Binary alloy on the compressed body-centred tetragonal lattice, with V₁, V₂ and W

The infinite compressed body-centred tetragonal lattice consists of the integer points (x, y, z) with all three coordinates even or all odd, with metric R² = 2x² + 2y² + z². Each site has an occupation n = 0 or 1, and H = Σ V nᵢnⱼ + Σ W nᵢnⱼnₖ, counting each pair once, with couplings labelled by symmetry class. A solute atom has n = 1, and a host atom n = 0. W acts on every image of the triangle (0,0,0), (2,0,0), (1,1,1) (8 per site).

class | R² | example | pairs per site
1 | 4 | (0,0,0) to (0,0,2) | 1
2 | 5 | (0,0,0) to (1,1,1) | 4

Bound the least energy per site E₀ at each concentration θ from 0 to 1, for (V₁, V₂, W) = (8, 5, −2), (6, 5, −1), (4, 2, 1), (5, 2, 1) and (6, 3, −2).

With spatial averages θ = ⟨n⟩, P = ⟨nᵢnⱼ⟩ and T = ⟨nᵢnⱼnₖ⟩, the energy per site is E = V₁P₁ + 4V₂P₂ + 8WT. An inequality that holds in every state of a small cluster can be averaged over all the cluster's symmetry images. That makes it a linear constraint on these moments in any configuration, periodic or not. Below, a, b, c, … are the values on a cluster's sites, in order, and brackets give the classes of their pairs. Coexisting domains of two structures attain the chord between their points (θ, E). Kanamori's method proves a chord to be E₀ by writing E minus the chord as a sum of nonnegative terms.

For (8, 5, −2), E = 8P₁ + 20P₂ − 16T. A search of periodic cells suggests these structures, with moments (θ, P₁, P₂, T):
I: the pure host; (0, 0, 0, 0); E = 0
II: solute atoms only where z ≡ 0 mod 3 (3-site cell, space group I4/mmm); (1/3, 0, 0, 0); E = 0
III: solute atoms only where z ≡ 0, 1 mod 4 (4-site cell, space group P4/nmm); (1/2, 0, 1/4, 1/4); E = 1
IV: host atoms only where z ≡ 0 mod 3 (3-site cell, space group I4/mmm); (2/3, 1/3, 1/3, 1/3); E = 4
V: the pure solute; (1, 1, 1, 1); E = 12

On the triangle a (0,0,0), b (2,0,0), c (1,1,1) [ac, bc in class 2; abc in T], ⟨ac(1−b) + bc(1−a)⟩ = 2P₂ − 2T, so L₁ = P₂ − T ≥ 0.
Chord I–II is exact, as E = 16L₁ + 8P₁ + 4P₂ ≥ 0.
On the triangle a (0,0,0), b (1,1,1), c (0,0,2) [ac in class 1; ab, bc in 2], the integer N = a+b+c has ⟨N⟩ = 3θ and ⟨N²⟩ = 3θ + 2P₁ + 4P₂, so (N−1)(N−2) ≥ 0 gives L₂ = 1 − 3θ + P₁ + 2P₂ ≥ 0.
Chord II–III is exact, as E − (6θ − 2) = 16L₁ + 2L₂ + 6P₁ ≥ 0.
On (0,0,0), (0,0,2) [in class 1], L₃ = ⟨(1−a)(1−b)⟩ = 1 − 2θ + P₁ ≥ 0.
Chord III–IV is exact, as E − (18θ − 8) = 16L₁ + 2L₂ + 6L₃ ≥ 0.
On (0,0,0), (1,1,1) [in class 2], L₄ = ⟨(1−a)(1−b)⟩ = 1 − 2θ + P₂ ≥ 0.
Chord IV–V is exact, as E − (24θ − 12) = 16L₁ + 8L₃ + 4L₄ ≥ 0.

The formation energies E − 12θ are −4 (II), −5 (III) and −4 (IV). A linear program at fixed θ also bounds E₀, starting from the range that the one-site moment leaves each term alone (Fréchet's inequalities). The table gives its bound at the θ of II, III and IV as larger clusters are admitted, and the worst gap there, relative to the 4 by which III beats a random arrangement with the same θ, which has E = 5.

θ | 1/3 | 1/2 | 2/3 | gap
each term alone (Fréchet) | −16/3 | −8 | −4/3 | 225%
plus L on ≤ 3 sites | 0 | 1 | 4 | 0

For (6, 5, −1), E = 6P₁ + 20P₂ − 8T. The candidates are:
I: θ = 0, E = 0
II: θ = 1/3, E = 0
IV: θ = 2/3, E = 6
V: θ = 1, E = 18

Chord I–II is exact, as E = 8L₁ + 6P₁ + 12P₂ ≥ 0.
Chord II–IV is exact, as E − (18θ − 6) = 8L₁ + 6L₂ ≥ 0.
Chord IV–V is exact, as E − (36θ − 18) = 8L₁ + 6L₃ + 12L₄ ≥ 0.
The formation energies E − 18θ are −6 (II) and −6 (IV). At θ = 2/3 the linear program's bound, with Fréchet's inequalities always kept, drops from 6 to 10/3 without L₁. No other single L matters there.

For (4, 2, 1), E = 4P₁ + 8P₂ + 8T. The candidates are:
I: θ = 0, E = 0
II: θ = 1/3, E = 0
VI: solute atoms only where x ≡ 0 mod 2 (2-site cell, space group P4/mmm); (1/2, 1/2, 0, 0); E = 2
VII: host atoms only where x + y + z ≡ 0 mod 4 (4-site cell, space group I4/mmm); (3/4, 1/2, 1/2, 1/4); E = 8
V: θ = 1, E = 20

Chord I–II is exact, as E = 4P₁ + 8P₂ + 8T ≥ 0.
Chord II–VI is exact, as E − (12θ − 4) = 4L₂ + 8T ≥ 0.
On the tetrahedron a (0,0,0), b (2,0,0), c (1,−1,1), d (1,1,1), add these lines, whose means follow the arrows:
  −(a + b + c + d) → −4θ
  abc + abd + acd + bcd → 4T
Over 2⁴ states the least sum is −2, so L₅ = 1 − 2θ + 2T ≥ 0.
On the tetrahedron a (1,1,−1), b (0,0,0), c (2,0,0), d (1,1,1), add:
  −2(b + c) − 3(a + d) → −10θ
  2ad → 2P₁
  ab + ac + bd + cd → 4P₂
  abc + bcd → 2T
Over 2⁴ states the least sum is −4, so L₆ = 2 − 5θ + P₁ + 2P₂ + T ≥ 0.
Chord VI–VII is exact, as E − (24θ − 10) = 2L₅ + 4L₆ ≥ 0.
On the sites of L₁, L₇ = ⟨c(1−a)(1−b)⟩ = θ − 2P₂ + T ≥ 0.
Chord VII–V is exact, as E − (48θ − 28) = 4L₃ + 24L₄ + 8L₇ ≥ 0.
The formation energies E − 20θ are −20/3 (II), −8 (VI) and −7 (VII).

For (5, 2, 1), E = 5P₁ + 8P₂ + 8T. The candidates are:
I: θ = 0, E = 0
II: θ = 1/3, E = 0
VIII: solute atoms only where x + y + z ≡ 0, 1 mod 4 (4-site cell, space group I4₁/amd); (1/2, 0, 1/4, 0); E = 2
VII: θ = 3/4, E = 17/2
V: θ = 1, E = 21

Chord I–II is exact, as E = 5P₁ + 8P₂ + 8T ≥ 0.
Chord II–VIII is exact, as E − (12θ − 4) = 4L₂ + P₁ + 8T ≥ 0.
Chord VIII–VII is exact, as E − (26θ − 11) = L₃ + 2L₅ + 4L₆ ≥ 0.
Chord VII–V is exact, as E − (50θ − 29) = 5L₃ + 24L₄ + 8L₇ ≥ 0.
The formation energies E − 21θ are −7 (II), −17/2 (VIII) and −29/4 (VII).

For (6, 3, −2), E = 6P₁ + 12P₂ − 16T. The candidates are:
I: θ = 0, E = 0
III: θ = 1/2, E = −1
V: θ = 1, E = 2

On the sites of L₂, (a−b+c)(a−b+c−1) ≥ 0 gives L₈ = θ + P₁ − 2P₂ ≥ 0.
Chord I–III is exact, as E + 2θ = 16L₁ + 2L₈ + 4P₁ ≥ 0.
Chord III–V is exact, as E − (6θ − 4) = 16L₁ + 4L₃ + 2L₈ ≥ 0.
At θ = 1/2 the linear program's bound drops from −1 to −5 without L₁ and −2 without L₈. No other single L matters there.

The searches whose results were kept took 0.8 s.